Handy–Bessis bounds for a symmetric top in the potential 3 cos θ − 3 cos⁴θ, with M = 2 and K = 2

A symmetric top, whose axis is at an angle θ to a field, has H = J² + V with V = 3 cos θ − 3 cos⁴θ. Energies are in units of the rotational constant B, and leave out the constant (A − B)K². The angular momentum is M = 2 about the field and K = 2 about the axis, and J is not truncated. Bound the lowest level of this sector, E₀.

Bounds, including derived ones, are rounded outwards (lower ones down, upper ones up). Widths come from the printed numbers.

Let z = cos θ, with a prime for d/dz. The lowest state has no node, so μₜ = ∫zᵗ Gψ dz, with G = (1 + z)², are the moments of a positive measure. For a test function Gh, (H − E)Gh = GR with
  R = (z² − 1)h″ + (6z − 4)h′ + (−3z⁴ + 3z + 6 − E)h.
At E = E₀, ∫GRψ dz = 0. Taking h = zᵗ gives
  −3μₜ₊₄ + 3μₜ₊₁ + [(t + 2)(t + 3) − E]μₜ − 4tμₜ₋₁ − t(t − 1)μₜ₋₂ = 0
With μ₀ = 1, in terms of E, μ₁, μ₂ and μ₃,
  μ₄ = (6 − E + 3μ₁)/3
  μ₅ = (−4 + 12μ₁ − Eμ₁ + 3μ₂)/3
  μ₆ = (−2 − 8μ₁ + 20μ₂ − Eμ₂ + 3μ₃)/3
  μ₇ = (6 − E − 3μ₁ − 12μ₂ + 30μ₃ − Eμ₃)/3

Their Hankel matrix must be positive, also when weighted by 1 − z². For instance,
  μ₂μ₄ − μ₃² = (6μ₂ − Eμ₂ + 3μ₁μ₂ − 3μ₃²)/3 ≥ 0
  μ₄μ₆ − μ₅² = (−28 + 2E + 42μ₁ + 144μ₂ − 26Eμ₂ + E²μ₂ + 18μ₃ − 3Eμ₃ − 168μ₁² + 24Eμ₁² − E²μ₁² − 12μ₁μ₂ + 3Eμ₁μ₂ + 9μ₁μ₃ − 9μ₂²)/9 ≥ 0
Where that fails, some h has R > 0, which the integral above forbids at E₀. At E = 6.6,
  h = z² − 1.4z + 2.2
  h′ = 2z − 1.4
  h″ = 2
  R = −3z⁶ + 4.2z⁵ − 6.6z⁴ + 3z³ + 9.2z² − 8.96z + 2.28
R is positive for −1 < z < 1. As h > 0 too, the local energy E + R/h exceeds E, and E₀ > 6.6 (Barta).
At E = 6.87,
  h = z⁴ − 0.4z³ + 2z² − 3.03z + 9.07
  h′ = 4z³ − 1.2z² + 4z − 3.03
  h″ = 12z² − 2.4z + 4
  R = −3z⁸ + 1.2z⁷ − 6z⁶ + 12.09z⁵ + 6.72z⁴ − 19.252z³ + 9.97z² − 1.9339z + 0.2291
R is positive for −1 < z < 1, with minimum 0.0099 at z ≈ 0.637. Also h > 0, so E₀ > 6.87.
At E = 7.6,
  h = −1
  h′ = 0
  h″ = 0
  R = 3z⁴ − 3z + 1.6
R is positive for −1 < z < 1, with minimum 0.18 at z ≈ 0.630. Here h < 0, so the local energy E + R/h is below E, and E₀ < 7.6.
At E = 6.9,
  h = −z⁴ − 0.2z³ − 1.8z² + 3.43z − 11.6
  h′ = −4z³ − 0.6z² − 3.6z + 3.43
  h″ = −12z² − 1.2z − 3.6
  R = 3z⁸ + 0.6z⁷ + 5.4z⁶ − 13.29z⁵ − 0.9z⁴ + 5.98z³ + 1.11z² − 1.707z + 0.32
R is positive for −1 < z < 1, with minimum 0.023 at z ≈ 0.855. Here h < 0, so the local energy E + R/h is below E, and E₀ < 6.9.
The table has the best bounds found as more moments are used, each with an exactly checked h. Diagonalization guides the search for E. The interval's width is relative to the first excitation energy in this sector, E₁ − E₀ ≈ 5.29.

moments up to | matrix size | E₀ | width | seconds
z⁴ | 3 | [−0.1, 7.5] | 1.4 | 0.03
z⁶ | 4 | [6.68, 7.12] | 0.083 | 0.03
z⁸ | 5 | [6.875, 6.897] | 0.0042 | 0.05
z¹⁰ | 6 | [6.8858, 6.8881] | 4.3×10⁻⁴ | 0.05
z¹² | 7 | [6.886792, 6.886860] | 1.3×10⁻⁵ | 0.05
z¹⁴ | 8 | [6.8868239, 6.8868277] | 7.2×10⁻⁷ | 0.07
z¹⁶ | 9 | [6.88682550, 6.88682560] | 1.9×10⁻⁸ | 0.09

With moments up to z⁶: without the matrix weighted by 1 − z², only E₀ ≤ 7.12 is found.

E₀ is concave in the coefficient of z⁴ in V, with slope ⟨z⁴⟩. The same method gives E₀ ≥ 6.6599317 at −3.6 and E₀ ≥ 7.1027792 at −2.4. The chords to E₀ ≤ 6.88682560 at −3 put ⟨z⁴⟩ in [0.359, 0.379], and diagonalization gives 0.369.

Perturbation theory about the free top multiplies its lowest state by 1 + h₁ + h₂ + …, with
  h₁ = (−72z + 30z² + 14z³ + 21z⁴)/252
  h₂ = (−6277896z + 15728232z² − 10816456z³ − 1500576z⁴ − 5927040z⁵ + 3311028z⁶ + 1106028z⁷ + 916839z⁸)/381405024
Its partial sums, of the terms as rounded, compare with the best bounds on E₀ as follows.

order | energy term | sum | (sum − nearer bound)/(E₁ − E₀)
0 and 1 | 145/21 ≈ 6.90476190 | 6.90476190 | 0.0034
2 | ≈ −0.01663554 | 6.88812636 | 2.5×10⁻⁴
3 | ≈ −0.00111578 | 6.88701058 | 3.5×10⁻⁵
4 | ≈ −0.00015374 | 6.88685684 | 5.9×10⁻⁶
5 | ≈ −0.00002610 | 6.88683074 | 9.7×10⁻⁷
6 | ≈ −0.00000436 | 6.88682638 | 1.5×10⁻⁷

Let E* be the lowest level for M = 3. With test functions (1 − z)^(1/2) (1 + z)^(5/2) h,
  R = (z² − 1)h″ + (8z − 4)h′ + (−3z⁴ + 3z + 12 − E)h
  −3μₜ₊₄ + 3μₜ₊₁ + [(t + 3)(t + 4) − E]μₜ − 4tμₜ₋₁ − t(t − 1)μₜ₋₂ = 0
  μ₄ = (12 − E + 3μ₁)/3
  μ₅ = (−4 + 20μ₁ − Eμ₁ + 3μ₂)/3
  μ₆ = (−2 − 8μ₁ + 30μ₂ − Eμ₂ + 3μ₃)/3
At E = 12.6,
  h = z² − 1.5z + 3
  h′ = 2z − 1.5
  h″ = 2
  R = −3z⁶ + 4.5z⁵ − 9z⁴ + 3z³ + 12.9z² − 10.1z + 2.2
R is positive for −1 < z < 1, with minimum 0.22 at z ≈ 0.413. Also h > 0, so E* > 12.6.
At E = 13.15,
  h = −z² + 2z − 7
  h′ = −2z + 2
  h″ = −2
  R = 3z⁶ − 6z⁵ + 21z⁴ − 3z³ − 10.85z² + 0.7z + 2.05
R is positive for −1 < z < 1, with minimum 0.31 at z ≈ 0.598. Here h < 0, so the local energy E + R/h is below E, and E* < 13.15.
Moments up to z¹⁶ put E* in [12.94611010, 12.94611013], and E* − E₀ in [6.05928450, 6.05928463].